Gap of a frustration-free condensate with 3 modes

N bosons with annihilators a, b, c have the Hamiltonian H/N, where H = B₁†B₁ + B₂†B₂ + B₃†B₃ + B₄†B₄ + B₅†B₅ and
B₁ = a² − b²
B₂ = a² − c²
B₃ = ac − bc
B₄ = ac − c²
B₅ = b² − c²
Bound the least nonzero level Δ as N → ∞.

All bounds are rounded outwards (lower ones down, upper ones up). The percentage width comes from the printed bounds.

H is a sum of positive terms hᵢⱼ, one for each pair of particles. On monomials in the creation operators it acts by differentiation, and is an integer matrix. Two particles: H = [[4,0,−2,0,−2], [0,2,0,−1,−2], [−2,0,4,0,−2], [0,−1,0,1,0], [−2,−1,−2,0,6]] on a²,ac,b²,bc,c²; and H = 0 on any other pair. So a pair term has norm at most 7.749.

Upper bounds. A condensate φ on which every B vanishes has zero energy. Move one boson to an eigenvector of the weighted sum of ∇B∇Bᵀ/|φ|². That state is an eigenstate of H/N up to an error of order 1/√N, so each nonzero eigenvalue x is at least Δ. For example, by amplitudes a:b:c,
1:1:1 has [[10,−5,−5], [−5,9,−4], [−5,−4,9]]/3, x(3x − 13)(x − 5) = 0, so Δ ≤ 13/3.

Lower bounds. H² sums products of pair terms that coincide (≥ 0), share one particle (T) or are disjoint (R ≥ 0). If T + tR ≥ κH for n particles and some fixed t, averaging over the n-subsets of N particles gives T + tR(n − 3)/(N − 3) ≥ κH(N − 2)/(n − 2). For large N the left side is at most H², so Δ ≥ κ/(n − 2). For n = 3, κ is the least generalized eigenvalue away from the zero mode. On the class of connected states on which H acts:
a³,a²b,a²c,ab²,abc,ac²,b³,b²c,bc²,c³: H = [[12,0,0,−2,0,−2,0,0,0,0], [0,4,0,0,0,0,−6,0,−2,0], [0,0,8,0,−1,−2,0,−2,0,−6], [−6,0,0,4,0,−2,0,0,0,0], [0,0,−2,0,3,0,0,−2,−2,0], [−6,0,−2,−2,0,10,0,0,−2,−6], [0,−2,0,0,0,0,12,0,−2,0], [0,0,−2,0,−1,0,0,6,0,−6], [0,−2,0,0,−1,−2,−6,0,8,0], [0,0,−2,0,0,−2,0,−2,0,18]], T = [[96,0,0,−16,0,−24,0,0,4,12], [0,8,0,0,0,4,−48,0,4,0], [0,0,48,0,−6,−12,0,−2,6,−84], [−48,0,0,8,0,0,0,0,4,12], [0,0,−12,0,6,6,0,−8,−6,24], [−72,4,−12,0,3,76,12,12,−30,−108], [0,−16,0,0,0,4,96,0,−20,0], [0,0,−2,0,−4,12,0,26,0,−84], [12,4,6,4,−3,−30,−60,0,36,6], [12,0,−28,4,4,−36,0,−28,2,222]], κ = −2.076
That proves nothing.

Lower bounds on Δ as n grows. Knabe's version uses only the n-particle gap ε and the pair term's norm, and the other columns are κ/(n − 2):
n | largest matrix | gap ε of H ≥ | Knabe (ε − 7.749)/(n − 2) | t = 0 | t = 1 | t = 100 | seconds
3 | 10 | 1.422 | none | fails (≈ −2.1) | fails (≈ −2.1) | fails (≈ −2.1) | 0.01
4 | 15 | 3.497 | none | fails (≈ −1.1) | fails (≈ −0.12) | 1.91 | 0.02
5 | 21 | 5.962 | none | fails (≈ −0.24) | 0.855 | 4.304 | 0.02
7 | 36 | 12.64 | 0.9782 | 0.388 | 2.19 | 4.321 | 0.02
10 | 66 | 27.26 | 2.43 | 0.824 | 3.22 | 4.3267 | 0.03
15 | 136 | 58.3 | 3.88 | 1.10 | 3.96 | 4.3295 | 0.08
25 | 351 | 101.8 | 4.08 | 1.15 | 4.13 | 4.3312 | 0.6

So 4.3312 ≤ Δ ≤ 13/3, a width of 0.049% of the upper bound. A worst state (uncertified) at n = 25, t = 100 has mean composition 32:34:34%, against 33:33:33% (100% in all before rounding) for the best condensate above.